Barta's bound for the XXZ model on a 12-site fragment of the honeycomb lattice

For 12 spins 1/2, H = Σ (SᵢˣSⱼˣ + SᵢʸSⱼʸ + 2 SᵢᶻSⱼᶻ) over 12 bonds: 1–5, 2–3, 2–6, 3–7, 4–8, 5–6, 5–9, 6–10, 7–8, 7–11, 8–12, 10–11. Bound the lowest energy E with total Sᶻ = 0, and the step from E to the lowest energy with Sᶻ = 1.

Bounds are rounded outwards (lower ones down, upper ones up) unless marked “about”, and the stars' minima are rounded down. Errors and the step's range come from the printed bounds.

Rotating the sublattice {1,3,6,8,9,11} by π about z (Marshall) makes every exchange element −1/2, so E ≥ min Hψ/ψ for any ψ > 0 on the 924 configurations with 6 spins down. If a counts antiparallel bonds, ψ = 1 has Hψ/ψ = 6 − 1.5a. As a is at most 12 and averages 12×2×6×6/(12×11) = 72/11, −12 ≤ E ≤ −3.818.

Take ψ = tᵃ with t = 1.63. Exchanging an antiparallel bond's spins adds −½t^(the change in a) to the diagonal energy. The worst configuration at each a:
a | configurations | down spins of the worst | Hψ/ψ
12 | 2 | {1,3,6,8,9,11} | −6 − ½(6t⁻² + 4t⁻³ + 2t⁻⁴) ≥ −7.733
10 | 32 | {1,2,7,8,9,10} | −4 − ½(4 + 4t⁻¹ + 2t⁻²) ≥ −7.604
9 | 72 | {1,3,6,7,8,9} | −3 − ½(t³ + 3 + t⁻¹ + 2t⁻² + t⁻³ + t⁻⁴) ≥ −7.535
8 | 164 | {1,3,6,7,9,11} | −2 − ½(t⁴ + 2 + 2t⁻² + 2t⁻³ + t⁻⁴) ≥ −7.208
7 | 200 | {1,2,5,6,7,8} | −1 − ½(t³ + t² + t + 3 + t⁻¹) ≥ −7.116
6 | 200 | {2,4,6,7,8,10} | −½(t⁴ + t² + 2 + 2t⁻¹) ≥ −6.472
5 | 160 | {1,3,5,7,8,9} | 1 − ½(t⁴ + t³ + t² + 2) ≥ −7.024
4 | 70 | {1,3,5,7,9,11} | 2 − ½(2t⁴ + 2t²) ≥ −7.717
3 | 16 | {1,2,4,5,6,9} | 3 − ½(t³ + 2t²) ≥ −1.823
2 | 8 | {2,3,6,7,10,11} | 4 − ½(2t⁴) ≥ −3.060
So E ≥ −7.733. Raising t worsens the row a = 4, and lowering it a = 12. Numerically, those values of a hold 0.014% and 61% of the true state's weight.

For comparison, a star of d bonds with Sᶻ = m has its lowest level at −Δ/4 − ½√((d+1)²/4 + (Δ² − 1)m²) if |m| ≤ (d − 1)/2, where Δ = 2 is the zz coupling. Its polarized states, at Δd/4, lie higher. H is the sum of the stars of 1, 2 and 3 bonds around {1,3,6,8,9,11}, with the minima −0.5 − 2/4, −0.5 − ½√(1.5² + 3×0.5²) and −0.5 − ½√(2² + 3×1²), so E ≥ −2×1 − 2×1.367 − 2×1.823 = −8.38.

The eigenvector certifies −7.14467 ≤ E ≤ −7.14466. Barta's and Rayleigh's bounds, each optimized, with parameters counted after symmetry and errors relative to that upper end:
  tᵃ (1 parameter): −7.731 (8.2%) and −6.714 (6.0%)
  a factor per bond (4 parameters): −7.650 (7.1%) and −6.820 (4.5%)
  + pairs at distance 2 (9 parameters): −7.356 (3.0%) and −6.935 (2.9%)
  + all pairs (15 parameters, 0.1 s): −7.229 (1.2%) and −7.090 (0.77%)
Rayleigh's best t is about 2.263, and at its unrounded value Barta's bound is about −29.4.

With 5 spins down, such functions give [−6.984, −6.8431]. So by them alone the step lies between −6.984 + 7.09 = 0.106 and −6.8431 + 7.229 = 0.3859. That sector's eigenvector certifies [−6.84701, −6.84700], and the two eigenvectors narrow the difference to [0.29765, 0.29767].